A sum of squares for the transverse-field Ising model on a strip of four triangles

Each site has a spin ½ with Pauli matrices X, Y, Z, and a string is a product of these. Enclose the lowest eigenvalue E₀ of
  (a) H = Z₁Z₂ + Z₁Z₃ + Z₂Z₃ + Z₂Z₄ + Z₃Z₄ + Z₃Z₅ + Z₄Z₅ + Z₄Z₆ + Z₅Z₆ − X₁ − X₂ − X₃ − X₄ − X₅ − X₆
  (b) H = −4Z₁Z₂ − 2Z₁Z₃ − Z₂Z₃ − 2Z₂Z₄ − 4Z₃Z₄ − 2Z₃Z₅ − Z₄Z₅ − 2Z₄Z₆ − 4Z₅Z₆ − 4X₁ − 4X₂ − 3X₃ − 3X₄ − 4X₅ − 4X₆

Bounds are rounded outwards (lower ones down, upper ones up). Unless stated otherwise, percentages come from the rounded numbers as printed.

(a) Giving each term its own lowest eigenvalue, E₀ ≥ −15. The aim is to write the energy as a constant plus squares A†A, whose means cannot be negative. H is unchanged by the site permutation (1 6)(2 5)(3 4). Average the ground state over the group that this generates, and write ≃ between operators that then have equal means. Then H ≃ 2Z₁Z₂ + 2Z₁Z₃ + 2Z₂Z₃ + 2Z₂Z₄ + Z₃Z₄ − 2X₁ − 2X₂ − 2X₃. In A†A, two strings with real coefficients leave a cross term only if they commute, and a relative factor i reverses that. Take
  A₁ = 8 + 3Z₂Z₄ + 2Z₃Z₄ − 6X₄ − Z₁Z₄
    A₁² = 114 + 48Z₂Z₄ + 32Z₃Z₄ − 96X₄ − 16Z₁Z₄ + 12Z₂Z₃ − 6Z₁Z₂ − 4Z₁Z₃ ≃ 114 + 48Z₂Z₄ + 32Z₃Z₄ − 96X₃ − 16Z₁Z₄ + 12Z₂Z₃ − 6Z₁Z₂ − 4Z₁Z₃
  A₂ = 3 + Z₁Z₂ + Z₂Z₃ + Z₂Z₄ − 2X₂
    A₂² = 16 + 6Z₁Z₂ + 6Z₂Z₃ + 6Z₂Z₄ − 12X₂ + 2Z₁Z₃ + 2Z₁Z₄ + 2Z₃Z₄
  A₃ = 8 + Z₄Z₅ + 5Z₄Z₆ + 2Z₅Z₆ − 6X₆ + iZ₅Y₆
    A₃†A₃ = 131 + 36Z₄Z₅ + 84Z₄Z₆ + 54Z₅Z₆ − 92X₆ − 2Z₄Z₅X₆ ≃ 131 + 36Z₂Z₃ + 84Z₁Z₃ + 54Z₁Z₂ − 92X₁ − 2X₁Z₂Z₃
Let W = A₁² + 8A₂² + A₃†A₃, and compare it with the energy term by term:
operator | coefficient in W | in 48H
Z₁Z₂ | −6 + 8·6 + 54 = 96 | 96
Z₁Z₃ | −4 + 8·2 + 84 = 96 | 96
Z₂Z₃ | 12 + 8·6 + 36 = 96 | 96
Z₂Z₄ | 48 + 8·6 = 96 | 96
Z₃Z₄ | 32 + 8·2 = 48 | 48
X₁ | −92 | −96
X₂ | 8·(−12) = −96 | −96
X₃ | −96 | −96
Z₁Z₄ | −16 + 8·2 = 0 | 0
X₁Z₂Z₃ | −2 | 0
1 | 114 + 8·16 + 131 = 373 | 0
So 48H ≃ W − 373 − 4X₁ + 2X₁Z₂Z₃. As ⟨W⟩ ≥ 0 and no string's mean exceeds 1 in size, E₀ ≥ (−373 − 4 − 2)/48 = −379/48 ≥ −7.8959.

For an upper bound, take these blocks side by side (unnormalized, with Z = 1 on ↑):
  |↑↑↑⟩ + 4|↑↑↓⟩ + 3|↑↓↑⟩ + 7|↑↓↓⟩ + |↓↑↑⟩ + 3|↓↑↓⟩ + 2|↓↓↑⟩ + 2|↓↓↓⟩ on sites 1, 2 and 3, with ⟨X₁⟩ = 22/31, ⟨X₂⟩ = 26/31, ⟨Z₂⟩ = −13/31, ⟨X₃⟩ = 64/93, ⟨Z₃⟩ = −21/31, ⟨Z₁Z₂⟩ = −43/93, ⟨Z₁Z₃⟩ = −47/93, ⟨Z₂Z₃⟩ = 17/93
  2|↑↑↑⟩ + 7|↑↑↓⟩ + 3|↑↓↑⟩ + 4|↑↓↓⟩ + 2|↓↑↑⟩ + 3|↓↑↓⟩ + |↓↓↑⟩ + |↓↓↓⟩ on sites 4, 5 and 6, with ⟨X₄⟩ = 64/93, ⟨Z₄⟩ = 21/31, ⟨X₅⟩ = 26/31, ⟨Z₅⟩ = 13/31, ⟨X₆⟩ = 22/31, ⟨Z₄Z₅⟩ = 17/93, ⟨Z₄Z₆⟩ = −47/93, ⟨Z₅Z₆⟩ = −43/93
A term's mean is the product of its parts' means in the blocks. This gives ⟨H⟩ = −43/93 − 47/93 + 17/93 + (−13/31)·(21/31) + (−21/31)·(21/31) + (−21/31)·(13/31) + 17/93 − 47/93 − 43/93 − 22/31 − 26/31 − 64/93 − 64/93 − 26/31 − 22/31 ≤ −7.0700.

Hence −7.8959 ≤ E₀ ≤ −7.0700, a gap of 12% of the trial energy's depth below the spectrum's mean (at 0). Numerically (uncertified) E₀ ≈ −7.5009, so the upper bound has 52% of the slack. Of the unrounded lower bound's slack in the ground state, in shares rounded to add up, the squares in turn hold 39%, 28%, 20%, and the leftover terms 13%.

(b) Term by term, E₀ ≥ −44. Average as before. Then H ≃ −8Z₁Z₂ − 4Z₁Z₃ − 2Z₂Z₃ − 4Z₂Z₄ − 4Z₃Z₄ − 8X₁ − 8X₂ − 6X₃. Take
  A₁ = 9 − 6Z₁Z₃ − 6X₁ − 3iZ₁Y₂ + 2iY₂Z₃ + 2iZ₁Y₃ − Z₁Z₄
    A₁†A₁ = 171 − 120Z₁Z₃ − 108X₁ − 18Z₁Z₄ − 24X₃ + 12Z₃Z₄ + 36Y₁Y₂ − 24Y₁Y₃ − 12Y₂Y₃
  A₂ = 8 − 6Z₃Z₄ − Z₃Z₅ + Z₄Z₅ − 6X₃ − 2iY₁Z₃ − iY₂Z₃ − iY₃Z₅
    A₂†A₂ = 144 − 98Z₃Z₄ − 40Z₃Z₅ + 28Z₄Z₅ − 94X₃ + 24Y₁Y₃ + 12Y₂Y₃ + 4Y₁Y₂ ≃ 144 − 98Z₃Z₄ − 40Z₂Z₄ + 28Z₂Z₃ − 94X₃ + 24Y₁Y₃ + 12Y₂Y₃ + 4Y₁Y₂
  A₃ = 8 − 5Z₁Z₂ − 2Z₂Z₃ − Z₂Z₄ − 5X₂ + 2iY₁Z₂
    A₃†A₃ = 123 − 80Z₁Z₂ − 32Z₂Z₃ − 16Z₂Z₄ − 80X₂ + 20Z₁Z₃ + 10Z₁Z₄ − 20X₁ + 4Z₃Z₄ − 20Y₁Y₂
Let W = A₁†A₁ + A₂†A₂ + 2A₃†A₃:
operator | in W | in 20H
Z₁Z₂ | 2·(−80) = −160 | −160
Z₁Z₃ | −120 + 2·20 = −80 | −80
Z₂Z₃ | 28 + 2·(−32) = −36 | −40
Z₂Z₄ | −40 + 2·(−16) = −72 | −80
Z₃Z₄ | 12 − 98 + 2·4 = −78 | −80
X₁ | −108 + 2·(−20) = −148 | −160
X₂ | 2·(−80) = −160 | −160
X₃ | −24 − 94 = −118 | −120
Z₁Z₄ | −18 + 2·10 = 2 | 0
Y₁Y₂ | 36 + 4 + 2·(−20) = 0 | 0
Y₁Y₃ | −24 + 24 = 0 | 0
Y₂Y₃ | −12 + 12 = 0 | 0
1 | 171 + 144 + 2·123 = 561 | 0
So 20H ≃ W − 561 − 4Z₂Z₃ − 8Z₂Z₄ − 2Z₃Z₄ − 12X₁ − 2X₃ − 2Z₁Z₄. Thus E₀ ≥ (−561 − 4 − 8 − 2 − 12 − 2 − 2)/20 = −29.55.

For an upper bound, take these blocks side by side:
  |↑↑⟩ + 2|↑↓⟩ + 2|↓↑⟩ + 6|↓↓⟩ on sites 1 and 2, with ⟨X₁⟩ = ⟨X₂⟩ = 28/45, ⟨Z₁⟩ = ⟨Z₂⟩ = −7/9, ⟨Z₁Z₂⟩ = 29/45
  |↑↓⟩ + |↓↑⟩ + 5|↓↓⟩ on sites 3 and 4, with ⟨X₃⟩ = ⟨X₄⟩ = 10/27, ⟨Z₃⟩ = ⟨Z₄⟩ = −25/27, ⟨Z₃Z₄⟩ = 23/27
  |↑↑⟩ + 2|↑↓⟩ + 2|↓↑⟩ + 6|↓↓⟩ on sites 5 and 6, with ⟨X₅⟩ = ⟨X₆⟩ = 28/45, ⟨Z₅⟩ = ⟨Z₆⟩ = −7/9, ⟨Z₅Z₆⟩ = 29/45
This gives ⟨H⟩ = −4·(29/45) − 2·(−7/9)·(−25/27) − (−7/9)·(−25/27) − 2·(−7/9)·(−25/27) − 4·(23/27) − 2·(−25/27)·(−7/9) − (−25/27)·(−7/9) − 2·(−25/27)·(−7/9) − 4·(29/45) − 4·(28/45) − 4·(28/45) − 3·(10/27) − 3·(10/27) − 4·(28/45) − 4·(28/45) = −6790/243 ≤ −27.9423.

Hence −29.55 ≤ E₀ ≤ −27.9423, a gap of 5.8% of the trial energy's depth below the spectrum's mean (at 0). Numerically E₀ ≈ −28.5438, so the lower bound has 63% of the slack. The squares hold 7%, 30%, 14%, and the leftover terms 49%.